42 particles with the Coulomb repulsion 1/r in a periodic 2D cell

42 identical classical particles lie in a periodic cell of area 42, which is a 60° rhombus. They and their images interact by v(r) = 1/r, in a uniform neutralizing background. Enclose e₀, the least value of the energy per particle e.

Bounds, including those on the frustration, are rounded outwards (lower ones down, upper ones up) after allowing for numerical error, which can move even a round value. Gaps come from the printed bounds.

The edges are 6.964, 6.964, and the wave exp(2πik·x) with indices (n₁ n₂) has k² = q/36.373, where q = n₁² + n₂² − n₁n₂. Take Ewald's split v = s + w with s = erfc(√π r)/r, and let a hat denote the Fourier transform. Then e = b + ½ Σ s(r) + ½ Σ m ŵ(k). The first sum is over a particle's partners and images, averaged over particles, and the second over k ≠ 0, with m = |Σ exp(2πik·x)|²/1764. The constant is b = [−ŝ(0) − w(0)]/2 = −2. Both sums are nonnegative, so e₀ ≥ −2.0001.

A Bravais lattice fits if its reciprocal basis has integer indices with determinant ±42. The best found are:
basis | q | first three r (partners) | ½ Σ s | ½ Σ m ŵ | e, at most
(6 0) (1 7) | 36, 43 | 0.995 (2), 1.087 (2), 1.161 (2) | 0.021743 | 0.021743 | −1.95651
(6 6) (5 −2) | 36, 39 | 0.995 (2), 1.035 (2), 1.252 (2) | 0.023224 | 0.023224 | −1.95355
(6 6) (4 −3) | 36, 37 | 0.995 (2), 1.009 (2), 1.357 (2) | 0.02472 | 0.02472 | −1.95056
(1 6) (7 0) | 31, 49 | 0.923 (2), 1.161 (2), 1.196 (2) | 0.0278 | 0.0278 | −1.9444
None of 304 numerical descents beats the first.

Following Delsarte and Yudin, move a function g(x) = Σ g_k cos(2πk·x)/42 from the first sum to the second. Both stay nonnegative if g lies below s summed over images and g_k ≥ −ŵ(k), and the bound rises by [g₀ − g(0)]/2. Linear programs find g, and Taylor bounds on boxes prove the inequality. Gaps are relative to the 0.0435 between b and the upper bound. Unused waves have g_k = 0, so their ½ Σ m ŵ is dropped, which is listed for the best trial on the same scale. The relaxed (dual) optimum can give an unused wave an impossible m ≤ −0.002, and the first with k² < 5.5 is named.
q up to | waves | lower bound | gap | dropped | violated | seconds
12 | 42 | −1.9972 | 94% | 50% | m(4 3) = −0.31 | 0.1
21 | 84 | −1.9845 | 64% | 50% | m(5 5) = −0.37 | 0.2
39 | 150 | −1.9795 | 53% | 21% | m(7 7) = −0.058 | 0.3
81 | 300 | −1.96050 | 9.2% | under 0.1% | m(10 8) = −0.098 | 0.2
121 | 438 | −1.96022 | 8.5% | under 0.1% | m(12 11) = −0.016 | 0.4
183 | 672 | −1.96020 | 8.5% | under 0.1% | m(15 12) = −0.030 | 0.7
So −1.96020 ≤ e₀ ≤ −1.95651.

Some waves of the best certificate, with m averaged over those related by symmetry (uncertified; 0 means zero within the solvers' tolerance):
indices | number | q | k | ŵ | ŵ + g_k | m, relaxed | m, trial
(1 1) | 6 | 1 | 0.166 | 4.09 | 4.10 | 0 | 0
(2 1) | 6 | 3 | 0.287 | 1.64 | 1.65 | 0 | 0
(2 2) | 6 | 4 | 0.332 | 1.22 | 1.22 | 0 | 0
(5 3) | 12 | 19 | 0.723 | 0.0969 | 0.0700 | 0 | 0
(5 4) | 12 | 21 | 0.760 | 0.0748 | 0.0479 | 0 | 0
(5 5) | 6 | 25 | 0.829 | 0.0455 | 0.0209 | 0 | 0
(6 3) | 6 | 27 | 0.862 | 0.0357 | 0.0148 | 0 | 0
(6 4) | 12 | 28 | 0.877 | 0.0318 | 0.0115 | 0 | 0
(6 5) | 12 | 31 | 0.923 | 0.0224 | 0.00468 | 0 | 0
(6 6) | 6 | 36 | 0.995 | 0.0127 | 0.00015 | 0 | 0.33
(7 4) | 12 | 37 | 1.009 | 0.0114 | 0.00029 | 0 | 0
(7 5) | 12 | 39 | 1.035 | 0.00912 | 0 | 0.12 | 0
(7 6) | 12 | 43 | 1.087 | 0.00591 | 0 | 0.37 | 0.17
(8 4) | 6 | 48 | 1.149 | 0.00347 | 0 | 0.019 | 0
(7 7) | 6 | 49 | 1.161 | 0.00312 | 0.0011 | 0 | 0.33
(8 5) | 12 | 49 | 1.161 | 0.00312 | 0.00041 | 0 | 0
(8 6) | 12 | 52 | 1.196 | 0.00228 | 0.0011 | 0 | 0
(8 7) | 12 | 57 | 1.252 | 0.00136 | 0.0022 | 0 | 0
(9 5) | 12 | 61 | 1.295 | 0.000903 | 0.0011 | 0 | 0
(9 6) | 12 | 63 | 1.316 | 0.000738 | 0.0017 | 0 | 0
Over all waves, and from unrounded values, the trial's ½ Σ (ŵ + g_k) m is 36% of the gap, with 30% from (7 7), and its pairs' s − g is the rest.

The infinite triangular crystal has e = −1.960516. This cell provably frustrates it, by between 0.00031 and 0.0041 per particle.